Ground state of a quantum tree with three Dirichlet ends

The wires are CE of length 1; AB, CD, AO, DO, DO of length 2; AC, CF of length 4. On each, the Hamiltonian is −d²/dx². At an end marked O, ψ = 0. At the vertices A to F, ψ is continuous and its outgoing slopes add up to zero. Bound the lowest level λ₁.

Bounds are rounded outwards (lower ones down, upper ones up), and the tabulated energies are rounded up. Gaps come from the printed bounds.

The total length is 19, and cutting AB, CE or CF would isolate a part from O, so rearrangement onto an interval with one free end gives λ₁ ≥ π²/1444 ≥ 0.00683.

The torsion function w solves −w″ = 1. Its vertex values, named after the vertices, obey Σ(own − neighbour's)/ℓ = Σℓ/2, summed over a vertex's wires, of lengths ℓ:

5A − 2B − C = 16
−A + B = 2
−A + 8C − 2D − 4E − F = 22
−C + 3D = 6
−2C + 2E = 1
−C + F = 8

So (A, B, C, D, E, F) = (248, 284, 384, 164, 393, 528)/18.

wire | ℓ | w, with x from the first end | maximum | ∫w | ∫w²
AB | 2 | 124/9 + 2x − x²/2 | 142/9 at B | 272/9 | 457
AC | 4 | 124/9 + 35x/9 − x²/2 | 21.34 at x = 35/9 | 680/9 | 1448
CD | 2 | 64/3 − 46x/9 − x²/2 | 64/3 at C | 280/9 | 509
CE | 1 | 64/3 + x − x²/2 | 131/6 at E | 65/3 | 469
CF | 4 | 64/3 + 4x − x²/2 | 88/3 at F | 320/3 | 2867
AO | 2 | 124/9 − 53x/9 − x²/2 | 124/9 at A | 130/9 | 136
DO | 2 | 82/9 − 32x/9 − x²/2 | 82/9 at D | 88/9 | 62
DO | 2 | 82/9 − 32x/9 − x²/2 | 82/9 at D | 88/9 | 62

For a positive function, the least value of −w″/w is a lower bound (Barta), so λ₁ ≥ 1/max w ≥ 0.03409. As a trial state, w gives λ₁ ≤ ∫w/∫w² ≈ 299.2/6010, at most 0.04979.

A bound on λ₂ comes from the trace of the Green function. Between vertices it is the inverse R of the conductance matrix, and 9R has the lower triangle

A: 14
B: 14 32
C: 6 6 18
D: 2 2 6 8
E: 6 6 18 6 27
F: 6 6 18 6 18 54

Setting ψ = 0 at all vertices lowers no level, and reduces Σ1/λₙ by T = Σℓ(Rᵤᵤ + Rᵤᵥ + Rᵥᵥ)/3 = (120 + 152 + 64 + 63 + 360 + 28 + 16 + 16)/27 = 91/3. It leaves the lowest levels π²/16 and π²/16. So 1/λ₁ ≤ T + 16/π², or λ₁ ≥ 0.03129, and 1/λ₂ ≤ T + 32/π² − 1/0.04979, or λ₂ ≥ 0.0741.

With more digits, the energy of w is 299.22/6009.9 ≈ 0.049788, and its variance is 19/6009.9 − 0.049788² ≈ 0.0006826. Temple's bound is 0.049788 − 0.0006826/(0.0741 − 0.049788), so λ₁ ≥ 0.02171, no better than Barta's 0.03409. Each further step solves −v″ = w and replaces w by v. The table gives its energy and variance, and Temple's bound both with λ₂ ≥ 0.0741 and with λ₂ ≥ 0.154, which an exact count of levels proves.

step | upper | variance | lower, with 0.0741 | with 0.154 | smaller gap/upper | time so far
1 | 0.04979 | 0.0006826 | 0.02171 | 0.04323 | 13% | <1 ms
2 | 0.04810 | 1.5×10⁻⁵ | 0.04752 | 0.04795 | 0.31% | 2 ms
3 | 0.0479823 | 1.24×10⁻⁶ | 0.047934 | 0.047970 | 0.026% | 3 ms
4 | 0.0479719 | 1.2×10⁻⁷ | 0.0479673 | 0.0479707 | 0.0025% | 4 ms